Two electrons and a fixed charge of 1.5, lowest ³Pᵉ state: a moment bootstrap for the energy, and which identities to add

Electrons 1 and 2 move around a fixed nucleus of charge 1.5. Their distances from it are a and b, and from each other u, and ∇ acts on the coordinates of both. E is the lowest level with orbital angular momentum 1 and even parity. In atomic units
  H = −∇²/2 + V, with V = −3/(2a) − 3/(2b) + 1/u.
A large variational calculation gives E ≈ −0.354917 (computed), and the continuum for this symmetry starts at −0.28125 (the symmetry rules out s orbitals). The task is to prove a lower bound without a basis set.

The configurations are |a − b| ≤ u ≤ a + b. The cosines of the triangle's angles at 1, 2 and the nucleus are c₁ = (a² + u² − b²)/(2au), c₂ = (b² + u² − a²)/(2bu) and c = (a² + b² − u²)/(2ab). The Cartesian coordinates x₁, y₁, x₂, y₂ are measured from the nucleus. The lowest state with angular momentum 0 about the z axis is unique and has no nodes beyond those that its symmetry forces, so it is χ times a function of a, b and u that is symmetric in a and b, where χ = x₁y₂ − y₁x₂. As ∇²χ = 0, ∇²(χf) = χΔf, where Δf = ∇²f + 2∇χ·∇f/χ. Then
  |∇a|² = 1, |∇b|² = 1, |∇u|² = 2, ∇a·∇b = 0, ∇a·∇u = c₁, ∇b·∇u = c₂, Δa = 4/a, Δb = 4/b, Δu = 8/u.

Let ψ be the lowest state, ⟨X⟩ the mean of X with weight |ψ|², and g = ∇ ln(ψ/χ). For any function f, ⟨f(H − E)⟩ = 0, which after integrating by parts reads
  ⟨f|g|²/2 + f(V − E) − Δf/4⟩ = 0.
For any vector field Y, integrating by parts gives
  ⟨Y·g + div Y/2⟩ = 0,
where div includes the weight |χ|², so that div(h∇v) = ∇h·∇v + hΔv. Here Y and ∇f must stay bounded near the charges, have no jumps, and grow at most like a power, so that no boundary term is left. The bootstrap keeps a few of these identities, forgets that they come from a wave function, and allows any probability distribution of the configuration and of g that satisfies them. The bound is the lowest energy of any allowed distribution. An identity that this distribution already satisfies can't improve it alone. One that it violates may not either, if other distributions tie with it. To prove a bound, add the identities with multipliers, so that f and Y become sums, and κ multiplies the virial theorem, ⟨|g|²/2 − V′/2⟩ = 0, where V′ is the derivative of V with respect to a dilation, which multiplies each term by its degree in length. Completing the square in g gives
  ⟨f(V − E) − κV′/2 − Δf/4 + div Y/2 − |Y|²/(2(f + κ))⟩ ≤ 0, provided that f ≥ 0 and f + κ ≥ 0.
So if the function in these brackets is nowhere negative with E₀ in place of E, then (E − E₀)⟨f⟩ ≥ 0, and E ≥ E₀. “Proved” means that this was verified rigorously for all configurations by Bernstein subdivision. Proved bounds are rounded down, and the gaps and their percentages come from the bounds and E as printed. Limits are for ε → 0⁺, and a vanishing probability can still add to a mean that is large there. The distributions are rounded, so they meet even the kept identities only to within about 3% of their terms.

Each round scans a list of 25 simple identities for single additions, taking each f with its matching Y. It also looks for groups, by adding all the identities up to some degree and, if they gain, dropping the least useful in turn. It sets aside additions that gain too little, are numerically doubtful, or would bring more than 8 new identities or 20 in all. Of the rest it keeps the one with the largest estimate of ln(old gap/new gap)/(n + 1), even if another has a better bound. Here n is the number of identities added, and the gap is to the computed E. Any other additions shown are picked afterwards, and only if their bounds are worse and don't nearly tie. The tests on the distributions also come afterwards, and play no part in the choice.

Start with (1) and (2):
  (1) f = 1: ⟨|g|²⟩/2 − 3⟨1/a⟩/2 − 3⟨1/b⟩/2 + ⟨1/u⟩ − E = 0.
  (2) Y = ∇a + ∇b: ⟨∇a·g⟩ + ⟨∇b·g⟩ + 2⟨1/a⟩ + 2⟨1/b⟩ = 0.
With f = 1 and Y = 0.75∇a + 0.75∇b, E ≥ −0.57 is proved, which leaves a gap of 0.22 to the computed E.
The allowed distribution with the lowest energy is about this one (computed), which no wave function has:
  probability 1 at a = 1/ε + 5, b = 5, u = 1/ε (electron 1 far away, in line on the same side of the nucleus), with g = −0.75∇a − 0.75∇b
  probability 0.55ε at a = 5 + ε, b = ε, u = 5 (electron 2 at the nucleus, in line on the same side of the nucleus), with g = −0.75∇a − 0.75∇b

Round 1. Some of the candidate identities, tested on this distribution with E = −0.57:
  (3) f = a + b: ⟨(a + b)|g|²⟩/2 − ⟨1/a⟩ − ⟨1/b⟩ − 3 − 3⟨a/b⟩/2 + ⟨a/u⟩ − 3⟨b/a⟩/2 + ⟨b/u⟩ − E⟨a + b⟩ = 0.
    Here the left side tends to +∞.
  (4) Y = a∇b + b∇a: ⟨b∇a·g⟩ + ⟨a∇b·g⟩ + 2⟨a/b⟩ + 2⟨b/a⟩ = 0.
    Here the left side tends to −∞.
  (5) Y = ∇u: ⟨∇u·g⟩ + 4⟨1/u⟩ = 0.
    Here the left side is 0 + 0 ≈ 0.00.
  (6) The virial theorem, from ⟨[H, G]⟩ = 0 for the generator G of dilations: ⟨|g|²⟩/2 − 3⟨1/a⟩/4 − 3⟨1/b⟩/4 + ⟨1/u⟩/2 = 0.
    Here the left side is 0.563 + 0 − 0.563 + 0 ≈ 0.000.
  (7) f = u: ⟨u|g|²⟩/2 − 2⟨1/u⟩ + 1 − 3⟨u/a⟩/2 − 3⟨u/b⟩/2 − E⟨u⟩ = 0.
    Here the left side tends to +∞.
  (8) Y = u∇a + u∇b: ⟨u∇a·g⟩ + ⟨u∇b·g⟩ + ⟨c₁ + c₂⟩/2 + 2⟨u/a⟩ + 2⟨u/b⟩ = 0.
    Here the left side tends to −∞.
Adding identities to those kept so far would give (computed):
  (5): no gain (meaning under about 1% of what is left to gain)
  (6): no gain
  (7) and (8): no gain
  (3), (4) and (5): E ≥ −0.386
Keep (3), (4) and (5). Leaving one of them out would give, for example (computed):
  (3) and (4) alone: E ≥ −0.420
With f = 1 + 0.08a + 0.08b and Y = (0.82 + 0.07b)∇a + (0.82 + 0.07a)∇b − 0.09∇u, E ≥ −0.387 is proved, which leaves a gap of 0.032.
The allowed distribution with the lowest energy is about this one (computed), which no wave function has:
  probability 0.6 at a = 3.4, b = 3.4, u = 6.8 (in line on opposite sides of the nucleus), with g = −0.685∇a − 0.685∇b + 0.058∇u
  probability 0.4 at a = 8.38, b = 1.72, u = 6.66 (in line on the same side of the nucleus), with g = −0.52∇a − 0.778∇b + 0.05∇u
  probability 0.92ε² at a = 1/ε² + 1/ε, b = 1/ε, u = 1/ε² (both far away, in line on the same side of the nucleus), with g = −0.875∇b

Round 2. Some of the candidate identities, tested on this distribution with E = −0.387:
  (7) as above.
    Here the left side is 3.16 − 0.30 + 1.00 − 2.28 − 4.12 + 2.97 ≈ 0.43.
  (8) as above.
    Here the left side is −3.81 − 5.57 + 0.60 + 3.04 + 5.50 ≈ −0.24.
  (9) Y = a∇u + b∇u: ⟨(a + b)∇u·g⟩ + ⟨c₁ + c₂⟩/2 + 4⟨a/u⟩ + 4⟨b/u⟩ = 0.
    Here the left side is −2.87 + 0.60 + 3.21 + 1.61 ≈ 2.55.
  (10) Y = a∇a + b∇b: ⟨a∇a·g⟩ + ⟨b∇b·g⟩ + 5 = 0.
    Here the left side is −2.85 − 1.85 + 5.00 ≈ 0.30.
Adding identities to those kept so far would give (computed):
  (7) and (8): E ≥ −0.377
  (10): E ≥ −0.382
  (7) and (9): E ≥ −0.374
Keep (7) and (9). Leaving one of them out would give, for example (computed):
  (9) alone: E ≥ −0.384
  (7) alone: E ≥ −0.383
With f = 1 + 0.07066a + 0.07066b + 0.04u and Y = (0.9 + 0.083b)∇a + (0.9 + 0.083a)∇b + (−0.2 + 0.012a + 0.012b)∇u, E ≥ −0.3749 is proved, which leaves a gap of 0.020.

Round 3. Some of the candidate identities:
  (11) f = a² + b²: ⟨(a² + b²)|g|²⟩/2 − 5 − 3⟨a²/b⟩/2 + ⟨a²/u⟩ − 3⟨a⟩/2 − 3⟨b²/a⟩/2 + ⟨b²/u⟩ − 3⟨b⟩/2 − E⟨a² + b²⟩ = 0.
  (12) Y = a²∇b + b²∇a: ⟨b²∇a·g⟩ + ⟨a²∇b·g⟩ + 2⟨a²/b⟩ + 2⟨b²/a⟩ = 0.
  (13) Y = a²∇a + b²∇b: ⟨a²∇a·g⟩ + ⟨b²∇b·g⟩ + 3⟨a⟩ + 3⟨b⟩ = 0.
  (14) f = ab: ⟨ab|g|²⟩/2 − ⟨a/b⟩ − ⟨b/a⟩ − 3⟨a⟩/2 + ⟨ab/u⟩ − 3⟨b⟩/2 − E⟨ab⟩ = 0.
  (15) Y = ab∇a + ab∇b: ⟨ab∇a·g⟩ + ⟨ab∇b·g⟩ + 5⟨a⟩/2 + 5⟨b⟩/2 = 0.
Adding identities to those kept so far would give (computed):
  (11), (12) and (13): E ≥ −0.3663
  (6): E ≥ −0.3734
  (8): E ≥ −0.3723
  (14) and (15): E ≥ −0.3713
  (10): E ≥ −0.3736
Keep (11), (12) and (13). Leaving one of them out would give, for example (computed):
  (11) and (12) alone: E ≥ −0.3671
With f = 1 + 0.007a + 0.007b + 0.06u + 0.00983a² + 0.00983b² and Y = (0.787 + 0.05b + 0.004a² + 0.0074b²)∇a + (0.787 + 0.05a + 0.0074a² + 0.004b²)∇b + (−0.206 + 0.013a + 0.013b)∇u, E ≥ −0.3666 is proved, which leaves a gap of 0.012.
The allowed distribution with the lowest energy is about this one (computed), which no wave function has:
  probability 0.49 at a = 3.375, b = 3.375, u = 6.75 (in line on opposite sides of the nucleus), with g = −0.648∇a − 0.648∇b + 0.071∇u
  probability 0.26 at a = 5.01, b = 1.23, u = 3.78 (in line on the same side of the nucleus), with g = −0.627∇a − 0.802∇b + 0.082∇u
  probability 0.25 at a = 6.3, b = 6.3, u = 8 (79° apart as seen from the nucleus), with g = −0.662∇a − 0.662∇b + 0.018∇u
  probability 2.2ε² at a = 1/ε + 50, b = 50, u = 1/ε + 100 (electron 1 far away, in line on opposite sides of the nucleus), with g = −0.407∇a − 0.753∇b
  probability 0.0019ε at a = 30 + ε, b = ε, u = 30 (electron 2 at the nucleus, in line on the same side of the nucleus), with g = −0.37∇a − 0.755∇b − 0.016∇u

Round 4. Some of the candidate identities, tested on this distribution with E = −0.3666:
  (8) as above.
    Here the left side is −3.75 − 4.08 + 0.65 + 2.99 + 4.31 ≈ 0.12.
  (16) Y = a²∇u + b²∇u: ⟨(a² + b²)∇u·g⟩ + 4⟨a²/u⟩ + 4⟨b²/u⟩ + ⟨ac₁⟩ + ⟨bc₂⟩ = 0.
    Here the left side is −29.1 + 15.2 + 8.7 + 4.0 + 2.3 ≈ 1.1.
  (6) as above.
    Here the left side is 0.409 − 0.178 − 0.299 + 0.086 ≈ 0.018.
Adding identities to those kept so far would give (computed):
  (8): E ≥ −0.3652
  (16): no gain
  (6) and (8): E ≥ −0.3631
  (6): E ≥ −0.3651
Keep (6) and (8). With f = 1 − 0.052a − 0.052b + 0.23u + 0.03466a² + 0.03466b², Y = (0.95 + 0.034b + 0.1u + 0.014a² + 0.026b²)∇a + (0.95 + 0.034a + 0.1u + 0.026a² + 0.014b²)∇b + (−0.202 + 0.003a + 0.003b)∇u and κ = 0.6, E ≥ −0.3634 is proved, which leaves a gap of 0.0085.
The allowed distribution with the lowest energy is about this one (computed), which no wave function has:
  probability 0.42 at a = 3.05, b = 3.05, u = 6.1 (in line on opposite sides of the nucleus), with g = −0.611∇a − 0.611∇b + 0.055∇u
  probability 0.33 at a = 6.2, b = 6.2, u = 9 (93° apart as seen from the nucleus), with g = −0.632∇a − 0.632∇b + 0.029∇u
  probability 0.25 at a = 6.11, b = 1.55, u = 4.56 (in line on the same side of the nucleus), with g = −0.563∇a − 0.722∇b + 0.049∇u
  probability 1.2ε² at a = 1/ε + 50, b = 50, u = 1/ε + 100 (electron 1 far away, in line on opposite sides of the nucleus), with g = −0.404∇a − 0.75∇b
  probability 0.01ε at a = 0.5 + ε, b = 0.5, u = ε (electrons 1 and 2 together), with g = −0.624∇a − 0.624∇b + 0.13∇u
  probability 0.0068ε at a = 14 + ε, b = ε, u = 14 (electron 2 at the nucleus, in line on the same side of the nucleus), with g = −0.468∇a − 0.728∇b + 0.015∇u

Round 5. Some of the candidate identities, tested on this distribution with E = −0.3634:
  (17) f = u²: ⟨u²|g|²⟩/2 − 5 − 3⟨u²/a⟩/2 − 3⟨u²/b⟩/2 + ⟨u⟩ − E⟨u²⟩ = 0.
    Here the left side is 17.5 − 5.0 − 15.4 − 21.2 + 6.7 + 17.7 ≈ 0.3.
  (18) Y = u²∇a + u²∇b: ⟨u²∇a·g⟩ + ⟨u²∇b·g⟩ + 2⟨u²/a⟩ + 2⟨u²/b⟩ + ⟨u(c₁ + c₂)⟩ = 0.
    Here the left side is −28.2 − 29.9 + 20.6 + 28.3 + 9.4 ≈ 0.2.
  (19) f = au + bu: ⟨(au + bu)|g|²⟩/2 − ⟨c₁ + c₂⟩/2 − 2⟨a/u⟩ − ⟨u/a⟩ − 2⟨b/u⟩ − ⟨u/b⟩ + ⟨a⟩ − 3⟨au/b⟩/2 − 3⟨bu/a⟩/2 + ⟨b⟩ − 3⟨u⟩ − E⟨au + bu⟩ = 0.
    Here the left side is 22.8 − 0.7 − 1.6 − 1.5 − 1.1 − 2.1 + 4.9 − 17.1 − 8.7 + 3.7 − 20.0 + 22.7 ≈ 1.3.
  (20) Y = au∇a + bu∇b: ⟨au∇a·g⟩ + ⟨bu∇b·g⟩ + 5⟨u⟩ + ⟨ac₁⟩/2 + ⟨bc₂⟩/2 = 0.
    Here the left side is −19.7 − 17.0 + 33.4 + 2.1 + 1.2 ≈ 0.0.
  (21) Y = au∇u + bu∇u: ⟨(au + bu)∇u·g⟩ + 5⟨a⟩ + 5⟨b⟩ + ⟨u(c₁ + c₂)⟩/2 = 0.
    Here the left side is −48.2 + 24.3 + 18.6 + 4.7 ≈ −0.6.
  (14) as above.
    Here the left side is 6.96 − 1.83 − 0.81 − 7.28 + 2.57 − 5.57 + 6.89 ≈ 0.93.
  (15) as above.
    Here the left side is −11.1 − 11.7 + 12.1 + 9.3 ≈ −1.4.
  (16) as above.
    Here the left side is −29.3 + 16.4 + 8.7 + 4.3 + 2.4 ≈ 2.5.
  (10) as above.
    Here the left side is −2.75 − 2.26 + 5.00 ≈ −0.01.
Adding identities to those kept so far would give (computed):
  (14) and (15): E ≥ −0.3625
  (20): no gain
  (16), (17), (18), (19), (20) and (21): E ≥ −0.3590
  (10): E ≥ −0.3630
Keep (16), (17), (18), (19), (20) and (21). Leaving one of them out would give, for example (computed):
  (17), (18), (19), (20) and (21) alone: E ≥ −0.3603
  (16), (17), (18), (19) and (20) alone: E ≥ −0.3604
With f = 1 + 0.0375a + 0.0375b + 0.26u + 0.00405a² + 0.02au + 0.00405b² + 0.02bu − 0.021u², Y = (0.957 + 0.103b + 0.13u − 0.01a² + 0.02au + 0.0113b² − 0.009u²)∇a + (0.957 + 0.103a + 0.13u + 0.0113a² − 0.01b² + 0.02bu − 0.009u²)∇b + (−0.182 − 0.0005a − 0.0005b + 0.0016a² − 0.0016au + 0.0016b² − 0.0016bu)∇u and κ = 0.5, E ≥ −0.3591 is proved, which leaves a gap of 0.0042.
One more round was tried, but did not end in a better proved bound.

With 18 identities, the gap is 1.9% of the first one, and 5.7% of the binding energy.